Bottom of the lowest band, from local energies, in a face-centred orthorhombic lattice with space group Fmmm

A particle in the infinite continuum has H = −∇² + V, where

V = −1.5 C₁
C₁ = cos x cos y cos z

The coordinates are the phases bᵢ·r of the conventional cell's reciprocal basis, so ∇² = ∂x² + 1.5∂y² + 2∂z², with energies in units of ħ²b₁²/2m. Reciprocal vectors G = (h, j, l) have integer entries that are all even or all odd, and |G|² = h² + 1.5j² + 2l². Bound the least energy E₀, which is measured from V's mean.

Bounds are rounded outwards (lower ones down, upper ones up). Percentages come from the printed numbers.

Term by term, V ≥ v = −(1.5×1) = −1.5. To improve on E₀ ≥ −1.5, write H = (∇ + ∇S)†·(∇ + ∇S) + ε, with S real and periodic. Here ε = V + ∇²S − |∇S|² is the local energy of exp(−S). The first term is nonnegative and annihilates exp(−S), so min ε ≤ E₀ ≤ max ε (Barta).

Build S from C₁. Each symmetrized wave C below has −∇²C = tC, so its coefficient in ∇Cᵢ·∇Cⱼ is that in CᵢCⱼ times (tᵢ + tⱼ − t)/2.

wave | t | size at most
C₁ | 4.5 | 1
C₂ = cos 2x | 4 | 1
C₃ = cos 2y | 6 | 1
C₄ = cos 2z | 8 | 1
C₅ = cos 2x cos 2y | 10 | 1
C₆ = cos 2x cos 2z | 12 | 1
C₇ = cos 2y cos 2z | 14 | 1
C₈ = cos 2x cos 2y cos 2z | 18 | 1

C₁² = 1/8 + (1/8) C₂ + (1/8) C₃ + (1/8) C₄ + (1/8) C₅ + (1/8) C₆ + (1/8) C₇ + (1/8) C₈, so |∇C₁|² = 9/16 + (5/16) C₂ + (3/16) C₃ + (1/16) C₄ − (1/16) C₅ − (3/16) C₆ − (5/16) C₇ − (9/16) C₈

For S = s₁C₁, ε has mean −0.5625 s₁², and its terms include C₁ times −1.5 − 4.5 s₁.

The coefficient −1/3 would make ∇²S cancel V. Tuned for a term-by-term estimate, S = −0.33 C₁ gives
ε = −0.06125625 − 0.015 C₁ − 0.03403125 C₂ − 0.02041875 C₃ − 0.00680625 C₄ + 0.00680625 C₅ + 0.02041875 C₆ + 0.03403125 C₇ + 0.06125625 C₈.
The waves add up to at most 0.19877 in size, so E₀ ≥ −0.2601.

Tuned for the true minimum, S = −0.31 C₁ gives
ε = −0.05405625 − 0.105 C₁ − 0.03003125 C₂ − 0.01801875 C₃ − 0.00600625 C₄ + 0.00600625 C₅ + 0.01801875 C₆ + 0.03003125 C₇ + 0.05405625 C₈.
At (0, 0, π/2), ε ≈ −0.1922, and subdivision proves −0.2066 ≤ ε ≤ 0.106 everywhere.

Since min ε is concave in S, it can be maximized numerically, and then proved by subdivision. The listed waves join S in order of their terms' sizes in the last ε above. The shortfall is measured from the upper end of −0.0629531 ≤ E₀ ≤ −0.0629530, which Ritz's method and a Schur complement give in 771 fully symmetric functions (the ground state is positive, so it has that symmetry).

waves in S | rounded coefficient of C₁ | E₀ ≥ | relative shortfall | time
C₁ | −0.31 | −0.2066 | 228% | 58 ms
+ C₂, C₈ | −0.33 | −0.1106 | 76% | 0.3 s
+ C₃, C₆, C₇ | −0.33 | −0.0755 | 20% | 0.5 s
+ C₄, C₅ | −0.33 | −0.0711 | 13% | 1.3 s
+ 8 more from the previous row's ε | −0.33 | −0.06359 | 1.0% | 0.96 s
+ 16 more from the previous row's ε | −0.33 | −0.062993 | 0.064% | 1.4 s

Second-order perturbation theory gives −1.5²×(1/8)/4.5 ≈ −0.06250, which is provably too high, by about 0.72% of |E₀|.

Scale V by λ, and compare the first row's bound and relative shortfall with those of the Schur complement on the 3 functions of least t, which lowers λV among the rest to a floor proved afresh for each λ. Barta's bounds use the unrounded coefficients.

λ | E₀ at most | floor of λV | rounded coefficient in S | Barta | Schur
0.25 | −0.00390806 | −0.375 | −0.083 | −0.01383 (254%) | −0.00390824 (0.0046%)
1 | −0.0629530 | −1.5 | −0.31 | −0.2066 (228%) | −0.06316 (0.33%)
4 | −1.07 | −6 | −0.91 | −2.21 (107%) | −1.53 (43%)
16 | −12.2 | −24 | −2.1 | −14.9 (22%) | −21.9 (80%)

Barta's bound is the higher only at λ = 16.